Bounds along a uniform stretch of He₃H⁵⁺ (line)

Two electrons move in the continuum around fixed nuclei: He(1), He(2), He(3) and H lie on a line in that order, with spacing R. In atomic units Ĥ = h₁ + h₂ + 1/r₁₂ + 13.6666…/R, with h = −∇²/2 − 2/r_He(1) − 2/r_He(2) − 2/r_He(3) − 1/r_H, and the last term of Ĥ is the Coulomb energy among the centres. A third electron is also added, with its own h and repulsions. The point group is C∞v, of whose rotations about the z axis only multiples of 45° are used to sort the states. Enclose the lowest singlet, triplet, doublet and quartet at R = 0.8, 1.25 and 2.5, and the two-electron levels between those sizes.

Bounds are rounded outwards (lower ones down, upper ones up), with a²L rounded down and the tangents' coefficients up. Gaps come from the printed numbers.

Certified lower bounds on the lowest few levels of h are:

R | 1σ | 2σ | 3σ | 4σ | 1π
0.8 | −7.648 | −5.881 | −4.061 | −2.928 | −3.804
1.25 | −5.789 | −4.874 | −3.972 | −2.721 | −3.090
2.5 | −3.847 | −3.588 | −3.346 | −2.128 | −2.101

The electrons' repulsion is positive, so filling those levels gives a lower bound, called bare. Bazley's bound restores part of the repulsion, by the Cauchy–Schwarz inequality 1/r₁₂ ≥ (Q r₁₂ Q)⁻¹ on a set Q of orbital pairs. Correlated Gaussians give the upper bound. If that lies below Bazley's bound ρ on the next level of the same symmetry (or a later one, if several are treated together), their residual, weighted by the inverse kinetic energy, gives a third lower bound (Temple and Lehmann). The lowest singlet has no node and so is totally symmetric, while for other spins the lower bounds are taken over every symmetry and Gaussians are tried in the likeliest. The leading configurations' weights are uncertified. These first tables omit the Coulomb energy among the centres, and give in brackets the gap to the upper bound as a share of the trial function's mean electron repulsion W.

R | lowest singlet found | W | bare | Bazley | ρ | best enclosure
0.8 | ¹Σ⁺ (1σ)² 97% | 1.231 | −15.296 | −14.019 (5.0%) | −12.265 | [−13.957510, −13.957396] (0.0093%)
1.25 | ¹Σ⁺ (1σ)² 94% | 0.891 | −11.578 | −10.599 (5.6%) | −9.688 | [−10.549580, −10.549350] (0.026%)
2.5 | ¹Σ⁺ 1σ 2σ 47%, (1σ)² 38% | 0.413 | −7.694 | −7.089 (8.6%) | −6.858 | [−7.054467, −7.053547] (0.22%)

R | lowest triplet found | W | bare | Bazley | ρ | best enclosure
0.8 | ³Σ⁺ 1σ 2σ 99% | 0.785 | −13.529 | −12.728 (1.5%) | −10.94 | [−12.716394, −12.716267] (0.016%)
1.25 | ³Σ⁺ 1σ 2σ 98% | 0.583 | −10.663 | −10.060 (2.6%) | −9.113 | [−10.044971, −10.044779] (0.033%)
2.5 | ³Σ⁺ 1σ 2σ 97% | 0.372 | −7.435 | −7.052 (8.1%) | −6.834 | [−7.022338, −7.021797] (0.15%)

R | lowest doublet found | W | bare | Bazley | ρ | best enclosure
0.8 | ²Σ⁺ | 2.966 | −21.177 | −18.096 (3.7%) | −16.694 | [−18.0107, −17.9870] (0.80%)
1.25 | ²Σ⁺ | 2.207 | −16.452 | −14.096 (3.9%) | −13.447 | [−14.0647, −14.0102] (2.5%)
2.5 | ²Σ⁺ | 1.068 | −11.282 | −9.845 (6.2%) | −9.256 (above three levels) | [−9.845, −9.779] (6.2%)

R | lowest quartet found | W | bare | Bazley | ρ | best enclosure
0.8 | ⁴Σ⁺ | 2.146 | −17.590 | −15.368 (1.6%) | −14.495 | [−15.3636, −15.3345] (1.4%)
1.25 | ⁴Σ⁺ | 1.742 | −14.635 | −12.854 (2.3%) | −11.817 | [−12.8250, −12.8133] (0.67%)
2.5 | ⁴Σ⁺ | 1.004 | −10.781 | −9.778 (5.6%) | −8.473 | [−9.72306, −9.72153] (0.15%)

R | triplet − singlet with Bazley's bounds | with the best
0.8 | [1.229396, 1.302733] | [1.241002, 1.241243]
1.25 | [0.489350, 0.554221] | [0.504379, 0.504801]
2.5 | [0.001547, 0.067203] | [0.031209, 0.032670]

Scaling lengths by R turns R²Ĥ into a kinetic energy plus R times a fixed potential, so for the total energy R²E is concave. At each size a, adding the centres' unrounded energy gives totals L ≤ E ≤ U. Chords of a²L bound R²E from below, and the trial function, of kinetic energy T, gives the tangent a²T + a(U − T)R from above. U is raised by 0.0001, which covers the rounding of T for R ≥ a/2.

a | singlet [L, U] | T | a²L | tangent | halfway to the next size
0.8 | [3.1258, 3.1261] | 5.3671 | 2.0005 | 3.4350 − 1.7928R | E(1.025) ∈ [1.23, 1.51]
1.25 | [0.3837, 0.3841] | 3.8867 | 0.5995 | 6.0730 − 4.3782R | E(1.875) ∈ [−1.33, −0.60]
2.5 | [−1.5879, −1.5867] | 3.7091 | −9.9244 | 23.1819 − 13.2395R | —

a | triplet [L, U] | T | a²L | tangent | halfway to the next size
0.8 | [4.3669, 4.3672] | 6.3272 | 2.7948 | 4.0495 − 1.5680R | E(1.025) ∈ [1.99, 2.31]
1.25 | [0.8883, 0.8887] | 4.5634 | 1.3879 | 7.1304 − 4.5933R | E(1.875) ∈ [−1.19, −0.42]
2.5 | [−1.5557, −1.5550] | 3.9021 | −9.7232 | 24.3882 − 13.6427R | —